Temple's bound for an excited level of H₆⁵⁺ as a piece of the triangular lattice

Nuclei 1–6, each of charge 1, are fixed in the xy plane at (0,0), (1,1), (3,1), (4,2), (5,1) and (7,1), with x in units of 0.75 and y in units of 0.75√3. An electron in ℝ³, at distances r₁, …, r₆ from them, has H = −½Δ − 1/r₁ − … − 1/r₆ in atomic units. We enclose the lowest level E that transforms like z under Cs, about the centroid, from a trial function's mean ⟨H⟩ and variance σ².

Bounds are rounded outwards (lower ones down, upper ones up), and gaps come from the printed numbers. Each basis's ⟨H⟩ and Eckart's numerator are rounded up, and ρ and Eckart's denominator down.

The point group is Cs, and no two sites are equivalent. The distances, which the sums use unrounded, are
site | to 1 | to 2 | to 3 | to 4 | to 5 | to 6 | others' charge/distance, summed
1 | 0 | 1.5 | 2.60 | 3.97 | 3.97 | 5.41 | 1.74
2 | 1.5 | 0 | 1.5 | 2.60 | 3 | 4.5 | 2.27
3 | 2.60 | 1.5 | 0 | 1.5 | 1.5 | 3 | 2.72
4 | 3.97 | 2.60 | 1.5 | 0 | 1.5 | 2.60 | 2.36
5 | 3.97 | 3 | 1.5 | 1.5 | 0 | 1.5 | 2.59
6 | 5.41 | 4.5 | 3 | 2.60 | 1.5 | 0 | 1.79

All trial functions below have E's symmetry. If ρ is at most the next level of that symmetry, then ⟨(H−E)(H−ρ)⟩ ≥ 0, so E ≥ ⟨H⟩ − σ²/(ρ − ⟨H⟩) once ⟨H⟩ < ρ. Birman–Schwinger with N Sturmian shells on each of the 6 sites and a bounded tail certifies these floors under the first three such levels:
N | lowest | second | third | time
2 | −2.61 | −2.46 | −2.36 | 30 ms
4 | −2.00 | −1.65 | −1.43 | 30 ms
6 | −1.95 | −1.55 | −1.35 | 70 ms
8 | −1.95 | −1.54 | −1.34 | 0.3 s
11 | −1.939 | −1.534 | −1.332 | 2.3 s
So take ρ = −1.54.

Now give each site Gaussians with exponents 0.015×2.5ʲ, j = 0–16 for p, 0–7 for d and 2–5 for f, and keep their combinations of that symmetry; the interval integrals take 16 s. Temple uses the Ritz vector, and Lehmann's bound is Temple's maximized over the basis, which grows in j or in angular momentum, whichever gives the smaller σ². The split is the percentage of σ² within 0.1 of a site, from 0.1 to 1, and beyond 1 (uncertified).
basis | size | ⟨H⟩ | σ² ≤ | split | Temple | Lehmann | its gap/(−E)
p, j≤4 | 30 | −1.9315 | 0.0373 | 1/71/28 | −2.027 | −2.019 | 4.5%
p, j≤6 | 42 | −1.9356 | 0.0113 | 3/61/36 | −1.965 | −1.962 | 1.4%
pd, j≤6 | 126 | −1.93831 | 0.00317 | 12/73/15 | −1.9463 | −1.9461 | 0.40%
pd, j≤8 | 150 | −1.93834 | 0.001000 | 11/44/45 | −1.9409 | −1.9407 | 0.12%
pdf, j≤8 | 222 | −1.938478 | 0.000212 | 62/27/11 | −1.93902 | −1.93898 | 0.026%
pdf, j≤11 | 240 | −1.9384793 | 4.24×10⁻⁵ | 6/39/55 | −1.938586 | −1.938574 | 0.0049%
pdf, j≤16 | 270 | −1.9384793 | 4.12×10⁻⁵ | 4/40/56 | −1.938583 | −1.938567 | 0.0045%
In the last row Temple's bound is 4.12×10⁻⁵/0.398 ≈ 0.00010 under ⟨H⟩, and beats the Sturmian floor −1.939.

Raising the top exponent from 23 to 358 divides σ² by 5.0 and lifts Temple's bound by 0.00043, while the unrounded ⟨H⟩ moves by 5×10⁻⁷.

Leaving out some of the 270 functions moves the two unrounded bounds as follows:
left out | ⟨H⟩ rises by | Lehmann falls by
j>8 | 5.2×10⁻⁷ | 0.00041
exponents up to 0.0375 | 1.4×10⁻⁶ | 9.4×10⁻⁶
d | 0.00072 | 0.0057
f | 0.00013 | 0.0017
those on {1} | 5.8×10⁻⁵ | 0.00041
those on {2} | 0.00031 | 0.0019
those on {3} | 0.0017 | 0.025
those on {4} | 0.0012 | 0.010
those on {5} | 0.0010 | 0.0064
those on {6} | 5.7×10⁻⁵ | 0.00070

The second level's floor from N = 2, −2.46, is under E itself and can't serve as ρ. With ρ = −1.65 from N = 4, Temple's last gap would be 0.00014 in place of 0.00010. Lehmann's method with two levels under ρ = −1.34 gives E ≥ −1.938538. Its floor for the second level of this symmetry, with the second Ritz value, puts that level in [−1.53280, −1.53260], which is [0.40567, 0.40594] above E. By Eckart's inequality, at most (⟨H⟩ − E)/(ρ − E) ≤ 5.9×10⁻⁵/0.398 ≤ 0.00015 of the last Ritz vector's squared norm lies outside the true state. Altogether −1.938538 ≤ E ≤ −1.9384793.